Building a superpotential for a sum of inverse powers, one function at a time

In the continuum in three dimensions, H = −∇² + V(r) (ħ = 1, mass ½), with V(r) = −6/r + 6/r⁴. Bound the lowest level E with ℓ = 0 and with ℓ = 1 by factorizing H. Errors are relative to the binding energy.

Bounds are rounded outwards (lower ones down, upper ones up). Errors come from the printed numbers, unless stated otherwise.

For ℓ = 0 and any φ(r), let A = d/dr − 1/r + φ. On reduced radial functions H = A†A + L, where L = V + φ′ + 2φ/r − φ², so E ≥ inf L (Barta), as A†A ≥ 0. If the solution of Au = 0 has a finite norm and energy, it gives the upper bound ⟨L⟩. Maximizing inf L is a convex problem. Of 28 candidate terms, each step adds the one that does best and can be rounded and proved in interval arithmetic, with near ties going to the shorter formula. A few of the others, picked by rank, are compared with it, using unrounded and uncertified optima. The tables give each step's bounds, L at a few radii, and the time to round and prove the lower bound. Errors are measured from the middle of the node count's interval.

1. Alone, r/(25 + r²) leaves an error of 30%. Using r e^(−0.04r²) instead would make it about the same, and using r e^(−0.1r) instead would make it 1.1 times as large. With φ = 11r/(25 + r²), L = 6/r⁴ − 6/r + 33/(25 + r²) − 143r²/(25 + r²)² ≥ −2.18, tightest at r ≈ 1.9.
2. Adding 1/r² removes 84% of the error. That gain would be 99% as large with e^(−2r), 53% with 1/(0.5 + r) and 20% with r e^(−0.25r²). With φ = 10.6r/(25 + r²) − 1.8/r², L = 2.76/r⁴ − 6/r + 38.16/(r(25 + r²)) + 31.8/(25 + r²) − 133.56r²/(25 + r²)² ≥ −1.762, tightest at r ≈ 1.6 and 4.4. Here u = r (25 + r²)^(−5.3) exp(−1.8/r).
3. Adding r e^(−0.2r) removes 96% of the error. That gain would be 94% as large with r/√(0.25 + r²), 85% with r e^(−0.25r²) and 64% with 1/r. With φ = −21.4r/(25 + r²) − 2.384/r² + 1.7289r e^(−0.2r), L = 0.316544/r⁴ − 6/r + 8.2433952e^(−0.2r)/r + 5.1867e^(−0.2r) − 0.34578r e^(−0.2r) − 2.98909521r²e^(−0.4r) − 102.0352/(r(25 + r²)) − 64.2/(25 + r²) + 73.99692r²e^(−0.2r)/(25 + r²) − 415.16r²/(25 + r²)² ≥ −1.6846, tightest at r ≈ 1.3 and 3.5.
4. Adding r e^(−2r) removes 42% of the error. That gain would be 78% as large with r e^(−0.25r²). With φ = −21.2r/(25 + r²) − 2.44/r² + 1.72r e^(−0.2r) + 0.27r e^(−2r), φ′ = 21.2(5 + r)(r − 5)/(25 + r²)² + 4.88/r³ + 0.344(5 − r)e^(−0.2r) + 0.27(1 − 2r)e^(−2r) and L ≥ −1.6832, tightest at r ≈ 1.1, 2.1 and 3.9.

A validated node count gives −1.68131 < E < −1.68130.
step | lower | error | upper | error | L(1) | L(1.8) | L(2.6) | L(3.6) | L(6) | time
1 | −2.18 | 30% | ∞ | – | 1.06 | −2.17 | −2.10 | −2.05 | −1.84 | 10 ms
2 | −1.762 | 4.8% | −1.6716 | 0.58% | −0.747 | −1.736 | −1.679 | −1.735 | −1.664 | 30 ms
3 | −1.6846 | 0.20% | u ∉ L² | – | −1.6522 | −1.6820 | −1.6844 | −1.6846 | −1.6051 | 80 ms
4 | −1.6832 | 0.11% | u ∉ L² | – | −1.6823 | −1.6828 | −1.6825 | −1.6827 | −1.6079 | 0.1 s

Refitting without one term multiplies the final unrounded error by 27 (r/(25 + r²)), 61 (1/r²), 41 (r e^(−0.2r)) and 1.8 (r e^(−2r)). At step 3 the dual optimum (uncertified), the lowest-energy distribution that these terms can't rule out, puts probabilities 0.18, 0.78 and 0.04 at r ≈ 1.33, 2.83 and 3.46. Its ⟨r⟩ ≈ 2.59 and ⟨V⟩ ≈ −2.12 compare with the true 2.68 and −2.11.

For ℓ = 1, L = V + φ′ + 4φ/r − φ².

1. Alone, r/(25 + r²) leaves an error of 9.0%. Using r e^(−0.2r) instead would make it about the same, and using r e^(−0.04r²) instead would make it 1.1 times as large. With φ = 10.4r/(25 + r²), L = 6/r⁴ − 6/r + 52/(25 + r²) − 128.96r²/(25 + r²)² ≥ −1.45, tightest at r ≈ 1.9 and 4.6. Here u = r² (25 + r²)^(−5.2).
2. Adding r e^(−r²) removes 57% of the error. That gain would be 34% as large with 1/r². With φ = 9.7r/(25 + r²) − 2r e^(−r²), L = 6/r⁴ − 6/r + 48.5/(25 + r²) − 113.49r²/(25 + r²)² − 10e^(−r²) + 4r²e^(−r²) + 38.8r²e^(−r²)/(25 + r²) − 4r²e^(−2r²) ≥ −1.382, tightest at r ≈ 2.7. Here u = r² (25 + r²)^(−4.85) exp(−e^(−r²)).
3. Adding 1/r² removes 39% of the error. That gain would be 82% as large with e^(−r). With φ = 9.8r/(25 + r²) − 1.3r e^(−r²) − 0.25/r², L = 5.9375/r⁴ − 0.5/r³ − 6/r + 4.9/(r(25 + r²)) + 49/(25 + r²) − 115.64r²/(25 + r²)² − 0.65e^(−r²)/r − 6.5e^(−r²) + 2.6r²e^(−r²) + 25.48r²e^(−r²)/(25 + r²) − 1.69r²e^(−2r²) ≥ −1.362, tightest at r ≈ 2.5 and 4.3.

A validated node count gives −1.3306 < E < −1.3305.
step | lower | error | upper | error | L(1) | L(2) | L(3) | L(4.2) | L(7) | time
1 | −1.45 | 9.0% | −0.87 | 35% | 1.81 | −1.45 | −1.40 | −1.44 | −1.31 | 20 ms
2 | −1.382 | 3.9% | −1.274 | 4.3% | −0.502 | −1.290 | −1.379 | −1.373 | −1.215 | 40 ms
3 | −1.362 | 2.4% | −1.303 | 2.1% | −0.203 | −1.340 | −1.353 | −1.362 | −1.219 | 70 ms

At step 3 the dual optimum (uncertified), the lowest-energy distribution that these terms can't rule out, puts probabilities 0.133, 0.452 and 0.415 at r ≈ 1.40, 2.42 and 4.32. Its ⟨r⟩ ≈ 3.07 and ⟨V⟩ ≈ −1.97 compare with the true 3.11 and −1.94.

These factorizations alone put the excitation energy between 0.309 and 0.381.